Random isotopes in a harmonic three-leg ladder: the zero-point energy

Atoms of mass 1 (A) and 4 (B) on the infinite three-leg ladder (A sites on the middle leg, B sites on the outer two) have one displacement x each. An A site (1/3 of all) has 2 middle bonds and 2 rung bonds, and a B site has 2 outer bonds and 1 rung bond. A bond costs ½K(x_i − x_j)², with K = 2 (middle), 1 (outer) and 6 (rung). Independently, with probability 1/2, each atom has its mass multiplied by 4.
Bound the quantum ground-state energy per atom, e, with ħ = 1.

Bounds and ranges, including those in percent, are rounded outwards (lower ends down, upper ends up). Gaps and other percentages come from the printed bounds.

Let ξ = 1 or 1/4 be the factor on an atom's inverse mass, so that ξ_k = ⟨ξᵏ⟩ = 5/8, 17/32, 65/128, 257/512. With D the force-constant matrix in mass-weighted coordinates, e = ½ tr √D per atom. This is 1.05819 to 1.05827 if every ξ = 1, and 0.52909 to 0.52914 if every ξ = 1/4. It is jointly concave in the ξ's and, as a trace norm, jointly convex in their square roots. By Jensen's inequality, the uniform crystal with ξ = 5/8 gives e ≤ 0.8367, and that with ξ = 9/16 = ⟨√ξ⟩² gives e ≥ 0.7936. The latter is also the energy of two pure domains, up to rounding.

At most μ₀ = 1 mode per atom can have ω > 0. The moments μ_k = tr Dᵏ per atom are sums over closed walks on the atoms. Staying has the weight 16/m on A and 8/m on B, and stepping along a bond −K/m. Using one atom j times brings a factor ξ_j:
μ₁ = (20/3)ξ₁ = 25/6
μ₂ = 88ξ₂ + (59/4)ξ₁² = 13443/256
μ₃ = (4112/3)ξ₃ + (905/2)ξ₁ξ₂ = 1299895/1536
μ₄ = 21856ξ₄ + 8972ξ₁ξ₃ + (144171/64)ξ₂² + (10379/32)ξ₁²ξ₂ + 24ξ₁⁴ ≈ 14524.98

Now 2e sums ω over the modes, and μ_k sums ω²ᵏ. By Hölder's inequality, e ≤ ½√(μ₀μ₁) ≤ 1.0207 and e ≥ ½√(μ₁³/μ₂) ≥ 0.5868. Polynomials that are nonnegative for ω ≥ 0 and have no odd power beyond ω, summed over the modes, do better:
(ω − 1)²(ω − 4)²(ω² + 10ω + 29) = ω⁶ − 38ω⁴ + 573ω² − 1000ω + 464 ≥ 0, so 2000e ≤ 464μ₀ + 573μ₁ − 38μ₂ + μ₃, or e ≤ 0.8512.
ω(ω − 2)²(ω − 4)²(11ω³ + 132ω² + 556ω + 864) = 11ω⁸ − 456ω⁶ + 6576ω⁴ − 47360ω² + 55296ω ≥ 0, so 110592e ≥ 47360μ₁ − 6576μ₂ + 456μ₃ − 11μ₄, or e ≥ 0.7066.

Such polynomials with n double roots need the moments up to μ_2n, and the best roots are Gauss nodes. The moments are exact, from an expansion in the fluctuations of ξ with the listed number of terms.
n | μ_2n/μ_(2n−1) | terms | e ≥ | e ≤ | gap/upper bound | seconds from n − 1 to n
2 | 17.2 | 241 | 0.713 | 0.848 | 16% | 0.003
3 | 17.8 | 1066 | 0.742 | 0.823 | 9.8% | 0.005
4 | 18.2 | 4252 | 0.769 | 0.811 | 5.2% | 0.02
5 | 18.5 | 15835 | 0.777 | 0.808 | 3.8% | 0.05
6 | 18.7 | 56946 | 0.7831 | 0.8029 | 2.5% | 0.3
8 | 19.0 | 679998 | 0.7904 | 0.8010 | 1.3% | 3
9 | 19.2 | 2282448 | 0.7918 | 0.8005 | 1.1% | 11
The moments haven't caught up with the lower bound from uniform crystals, and 0.7936 ≤ e ≤ 0.8005.

The random mixture lies at most 0.87% above two pure domains. At other probabilities, with n = 8 or the domains for the lower bound:
probability | μ₁ | μ₂ | e ≥ | e ≤ | excess over domains
0.1 | 37/6 | 92.370 | 1.0052 (domains) | 1.0095 | at most 0.42%
0.25 | 65/12 | 77.112 | 0.9259 (domains) | 0.9319 | at most 0.65%
0.75 | 35/12 | 28.948 | 0.6613 (domains) | 0.6680 | at most 1.1%
0.9 | 13/6 | 15.308 | 0.5820 (domains) | 0.5872 | at most 0.90%